Pairing of 58 active electrons in shells of a cubic grain: quasi-spin bounds

Above twelve frozen levels, the model keeps six levels at ε = 0, 1, 3, 4, 7, 8 (in model units), with room for Ω = 6, 4, 6, 6, 6, 3 time-reversed pairs. All 58 electrons are paired (seniority 0). With p_j pairs in level j, and S₊ = Σ S_j₊ creating a pair in any state,
H = 2 p₂ + 6 p₃ + 8 p₄ + 14 p₅ + 16 p₆ − G S₊S₋, G = 0.25.
Bound the lowest energy E in this sector.

Bounds are rounded outwards (lower ones down, upper ones up), and the terms that go into them to the safe side. Gaps come from the printed numbers, unless stated otherwise.

The levels are quasi-spins 3, 2, 3, 3, 3, 3/2, with S_j₊S_j₋ = p_j(Ω_j − p_j + 1). The Fermi sea p = (6, 4, 6, 6, 6, 1) gives E ≤ 192 − 0.25·(6·1 + 4·1 + 6·1 + 6·1 + 6·1 + 1·3) = 184.25. The total quasi-spin is ≤ 31/2, so its Casimir gives S₊S₋ ≤ 29·3 = 87 and E ≥ 192 − 0.25·87 = 170.25. The state φ that attains 87 fills each level to 29/31, and has energy (29/31)·224 − 21.75 ≤ 187.80.

Schur complement. The state φ draws 29 of 31 places without replacement, so its energy variance is (29·2/30)·[2560/31 − (224/31)²] ≤ 58.713. Orthogonal to φ the quasi-spin is ≤ 29/2, so S₊S₋ ≤ 28·2 and H ≥ 192 − 0.25·56 = 178. With φ's energy rounded down, the lower root of (187.798 − E)(178 − E) = 58.713 gives E ≥ 173.80.

Cauchy–Schwarz. Here the hole ordering S₊S₋ = S₋S₊ + 27 does better. With weights w = 0.081, 0.06, 0.119, 0.141, 0.324, 0.275 of sum 1, S₋S₊ ≤ Σ S_j₋S_j₊/w_j, so H ≥ Σ f_j(p_j) − 6.75 with convex f_j:
f₁ = −(0.25/0.081)(p + 1)(6 − p), increments −12.35, −6.17, 0, 6.17, 12.35, 18.52
f₂ = 2 p − (0.25/0.06)(p + 1)(4 − p), increments −6.33, 2.00, 10.33, 18.67
f₃ = 6 p − (0.25/0.119)(p + 1)(6 − p), increments −2.40, 1.80, 6.00, 10.20, 14.40, 18.61
f₄ = 8 p − (0.25/0.141)(p + 1)(6 − p), increments 0.91, 4.45, 8.00, 11.55, 15.09, 18.64
f₅ = 14 p − (0.25/0.324)(p + 1)(6 − p), increments 10.91, 12.46, 14.00, 15.54, 17.09, 18.63
f₆ = 16 p − (0.25/0.275)(p + 1)(3 − p), increments 15.09, 16.91, 18.73
The 29 smallest increments end at 18.64 (next: 18.67) and give p = (6, 3, 6, 6, 6, 2), so E ≥ 0 − 10.667 + 36 + 48 + 84 + 29.272 − 6.75 ≥ 179.85.

Hole pairs as bosons. The full levels have Σ 2ε_jΩ_j = 224, and S₊S₋ = S₋S₊ + 27. Since Ω_j − p_j ≥ S_j₋S_j₊/Ω_j, Cauchy–Schwarz shows that each of the 2 missing pairs takes away at most z, for any z > 16 with G Σ Ω_j/(z − 2ε_j) ≤ 1. At z = 18.677 that sum is 0.25·(6/18.677 + 4/16.677 + 6/12.677 + 6/10.677 + 6/4.677 + 3/2.677) < 1, so E ≥ 224 − 6.75 − 2·18.677 ≥ 179.89.

Barta. No off-diagonal element of H is positive, so E is at least the least local energy Hψ/ψ of any ψ > 0. With the amplitude Π x_j^p_j on each placement of the 29 pairs, Hψ/ψ = Σ 2ε_j p_j − G[29 + (Σ p_j/x_j)(Σ (Ω_j − p_j) x_j)]. For x = 1, 0.8929, 0.6787, 0.5717, 0.2504, 0.1433, the five lowest of the 21 fillings p and the highest are
(6, 4, 6, 4, 6, 3): 208 − 0.25·(29 + 71.2137·1.1434) ≥ 180.393
(4, 4, 6, 6, 6, 3): 224 − 0.25·(29 + 72.712·2) ≥ 180.394
(6, 2, 6, 6, 6, 3): 220 − 0.25·(29 + 72.4722·1.7858) ≥ 180.394
(6, 4, 6, 6, 4, 3): 196 − 0.25·(29 + 66.7248·0.5008) ≥ 180.396
(6, 4, 4, 6, 6, 3): 212 − 0.25·(29 + 71.7652·1.3574) ≥ 180.396
(5, 4, 6, 6, 6, 2): 208 − 0.25·(29 + 66.7337·1.1433) ≥ 181.675
So E ≥ 180.393.

The projected BCS state (S₁₊ + 0.89 S₂₊ + 0.67 S₃₊ + 0.56 S₄₊ + 0.24 S₅₊ + 0.14 S₆₊)²⁹|0⟩/29! has a squared norm of about 3.40×10⁻¹⁴, the t²⁹ coefficient of (1 + t)⁶ (1 + 0.7921 t)⁴ (1 + 0.4489 t)⁶ (1 + 0.3136 t)⁶ (1 + 0.0576 t)⁶ (1 + 0.0196 t)³. It has ⟨p⟩ ≈ 5.96, 3.96, 5.90, 5.86, 5.27, 2.05 and, from unrounded values, Σ 2ε_j⟨p_j⟩ ≤ 196.81641 and ⟨S₊S₋⟩ ≥ 64.90068, so E ≤ 196.81641 − 0.25·64.90068 ≤ 180.5913. Barta's least and greatest local energies Hψ/ψ for a converged ψ > 0 (21 components, 20 ms) give 180.5872 ≤ E ≤ 180.5873, with ⟨p⟩ ≈ 5.96, 3.96, 5.90, 5.86, 5.27, 2.04. That upper bound is a gain of 3.6627 on the sea, of which this projected state misses 0.11%.

The column G = 0.25 gives the gap from each lower bound above to 180.5873, as a share of that gain. The other two use their own gains, and retuned, unrounded bounds.
method | G = 0.0625 | G = 0.25 | G = 1 | time
Casimir | 3123% | 282% | 39% | <1 ms
Schur | 4223% | 185% | 3.8% | <1 ms
Cauchy–Schwarz | 0.56% | 20% | 5.1% | 50 ms
bosons | 85% | 19% | 5.1% | 0.2 s
Barta | 40% | 5.3% | 0.17% | 30 ms